Solvable potentials from below for a well between two plateaus

(a) A particle on the line has H = −d²/dx² + V with V = 36 tanh⁴x + (1/2) tanh²x − (1/2) tanh x (ħ²/2m = 1). E₀ < E₁ < … are its levels. Bound the first levels from below, each by its own solvable potential, and enclose the spacing E₁ − E₀.
(b) As in (a), with V = 36 tanh⁴x + (1/2) tanh²x − 2 tanh x.

Bounds are rounded outwards (lower ones down, upper ones up). Percentages and bounds on E₁ − E₀ come from the rounded numbers as printed.

(a) Put t = tanh x ∈ (−1, 1), so that t′ = 1 − t² and V = 36t⁴ + t²/2 − t/2, which tends to 37 on the left and 36 on the right.

By the min–max principle, V ≥ V₀ + C everywhere puts each level at least C above the matching level of V₀. The best V₀ can differ for each n.

Level n = 0. The Rosen–Morse potential V₀ = 35t²/4 − 5t/8 has levels eₙ = 35/4 − (5/2 − n)² − (25/256)/(5/2 − n)² while 5/2 − n > √5/4, and a continuum from 65/8. Since
  V − V₀ + 3/5 = 36t⁴ − 33t²/4 + t/8 + 3/5 = 36(t² − 1/8)² + (3/4)(t + 1/12)² + 31/960 ≥ 0
min–max gives E₀ ≥ 159/64 − 3/5 = 603/320.

Level n = 1. The Rosen–Morse potential V₀ = 99t²/4 − 9t/20 has levels eₙ = 99/4 − (9/2 − n)² − (81/1600)/(9/2 − n)² while 9/2 − n > 3√10/20, and a continuum from 243/10. Since
  V − V₀ + 21/5 = 36t⁴ − 97t²/4 − t/20 + 21/5 = 36(t − 7/12)²(t + 7/12)² + (1/4)(t − 1/10)² + 419/14400 ≥ 0
min–max gives E₁ ≥ 244919/19600 − 21/5 = 162599/19600.

Level n = 2. The Rosen–Morse potential V₀ = 30t² − t/2 has levels eₙ = 30 − (5 − n)² − (1/16)/(5 − n)² while 5 − n > 1/2, and a continuum from 59/2. Since
  V − V₀ + 49/8 = 36t⁴ − 59t²/2 + 49/8 = 36(t² − 59/144)² + 47/576 ≥ 0
min–max gives E₂ ≥ 3023/144 − 49/8 = 2141/144.

Upper bounds. The eigenvalues of H on any two-dimensional subspace, its Ritz values, lie above E₀ and E₁ in turn. Take φ = sech⁴x and the orthogonal χ = tφ. Matrix elements are taken as (g, Hh) = ∫(g′h′ + Vgh). Averaging over the normalized φ², (n + 8)⟨tⁿ⁺¹⟩ = n⟨tⁿ⁻¹⟩, so ⟨t⟩ = 0, ⟨t²⟩ = 1/9, ⟨t³⟩ = 0, ⟨t⁴⟩ = 1/33, ⟨t⁵⟩ = 0 and ⟨t⁶⟩ = 5/429. Then
  (φ, Hφ) = ⟨36t⁴ + 33t²/2 − t/2⟩ = 12/11 + 11/6 = 193/66
  (φ, Hχ) = ⟨36t⁵ + 41t³/2 − t²/2 − 4t⟩ = −1/18
  (χ, Hχ) = ⟨36t⁶ + 51t⁴/2 − t³/2 − 10t² + 1⟩ = 60/143 + 17/22 − 10/9 + 1 = 253/234
  ‖χ‖² = ⟨t²⟩ = 1/9
The Ritz values solve (E − 193/66)(E − 253/26) = 1/36, so E₀ ≤ 5429/858 − √((1460/429)² + 1/36) < 3.0 and E₁ ≤ 5429/858 + √((1460/429)² + 1/36) < 9.8.

So 1.8 ≤ E₀ ≤ 3.0 and 8.2 ≤ E₁ ≤ 9.8, which gives 5.2 ≤ E₁ − E₀ ≤ 8.0. Numerically (not certified) the levels are 2.88, 9.63 and 17.03, so the lower bounds 1.8, 8.2 and 14.8 miss by 16%, 21% and 33% of the first spacing.

(b) Put t = tanh x ∈ (−1, 1), so that t′ = 1 − t² and V = 36t⁴ + t²/2 − 2t, which tends to 77/2 on the left and 69/2 on the right.

Level n = 0. The Rosen–Morse potential V₀ = 12t² − 2t has levels eₙ = 12 − (3 − n)² − 1/(3 − n)² while 3 − n > 1, and a continuum from 10. Since
  V − V₀ + 1 = 36t⁴ − 23t²/2 + 1 = 36(t² − 1/6)² + t²/2 ≥ 0
min–max gives E₀ ≥ 26/9 − 1 = 17/9.

Level n = 1. The Rosen–Morse potential V₀ = 20t² − 2t has levels eₙ = 20 − (4 − n)² − 1/(4 − n)² while 4 − n > 1, and a continuum from 18. Since
  V − V₀ + 169/64 = 36t⁴ − 39t²/2 + 169/64 = 36(t² − 13/48)² ≥ 0
min–max gives E₁ ≥ 98/9 − 169/64 = 4751/576.

Level n = 2. The Rosen–Morse potential V₀ = 30t² − 5t/3 has levels eₙ = 30 − (5 − n)² − (25/36)/(5 − n)² while 5 − n > √30/6, and a continuum from 85/3. Since
  V − V₀ + 19/3 = 36t⁴ − 59t²/2 − t/3 + 19/3 = 36(t² − 5/12)² + (1/2)(t − 1/3)² + 1/36 ≥ 0
min–max gives E₂ ≥ 6779/324 − 19/3 = 4727/324.

Upper bounds. Take φ = e^(x/4) sech⁴x and the orthogonal χ = (t − 1/16)φ. Averaging over the normalized φ², (n + 8)⟨tⁿ⁺¹⟩ = n⟨tⁿ⁻¹⟩ + (1/2)⟨tⁿ⟩, so ⟨t⟩ = 1/16, ⟨t²⟩ = 11/96, ⟨t³⟩ = 7/384, ⟨t⁴⟩ = 271/8448, ⟨t⁵⟩ = 167/22528 and ⟨t⁶⟩ = 22181/1757184. Then
  (φ, Hφ) = ⟨36t⁴ + 33t²/2 − 4t + 1/16⟩ = 813/704 + 121/64 − 1/4 + 1/16 = 503/176
  (φ, Hχ) = ⟨36t⁵ − 9t⁴/4 + 41t³/2 − 169t²/32 − 59t/16 + 63/256⟩ = 1503/5632 − 813/11264 + 287/768 − 1859/3072 − 59/256 + 63/256 = −119/5632
  (χ, Hχ) = ⟨36t⁶ − 9t⁵/2 + 1641t⁴/64 − 113t³/16 − 4783t²/512 + 125t/128 + 3969/4096⟩ = 66543/146432 − 1503/45056 + 148237/180224 − 791/6144 − 52613/49152 + 125/2048 + 3969/4096 = 157335/146432
  ‖χ‖² = ⟨t² − t/8 + 1/256⟩ = 11/96 − 1/128 + 1/256 = 85/768
The Ritz values solve (E − 503/176)(E − 5553/572) = 2499/619520, so E₀ ≤ 28751/4576 − √((15673/4576)² + 2499/619520) < 2.86 and E₁ ≤ 28751/4576 + √((15673/4576)² + 2499/619520) < 9.71.

So 1.88 ≤ E₀ ≤ 2.86 and 8.24 ≤ E₁ ≤ 9.71, which gives 5.38 ≤ E₁ − E₀ ≤ 7.83. Numerically (not certified) the levels are 2.818, 9.610 and 16.984, so the lower bounds 1.88, 8.24 and 14.58 miss by 14%, 20% and 35% of the first spacing.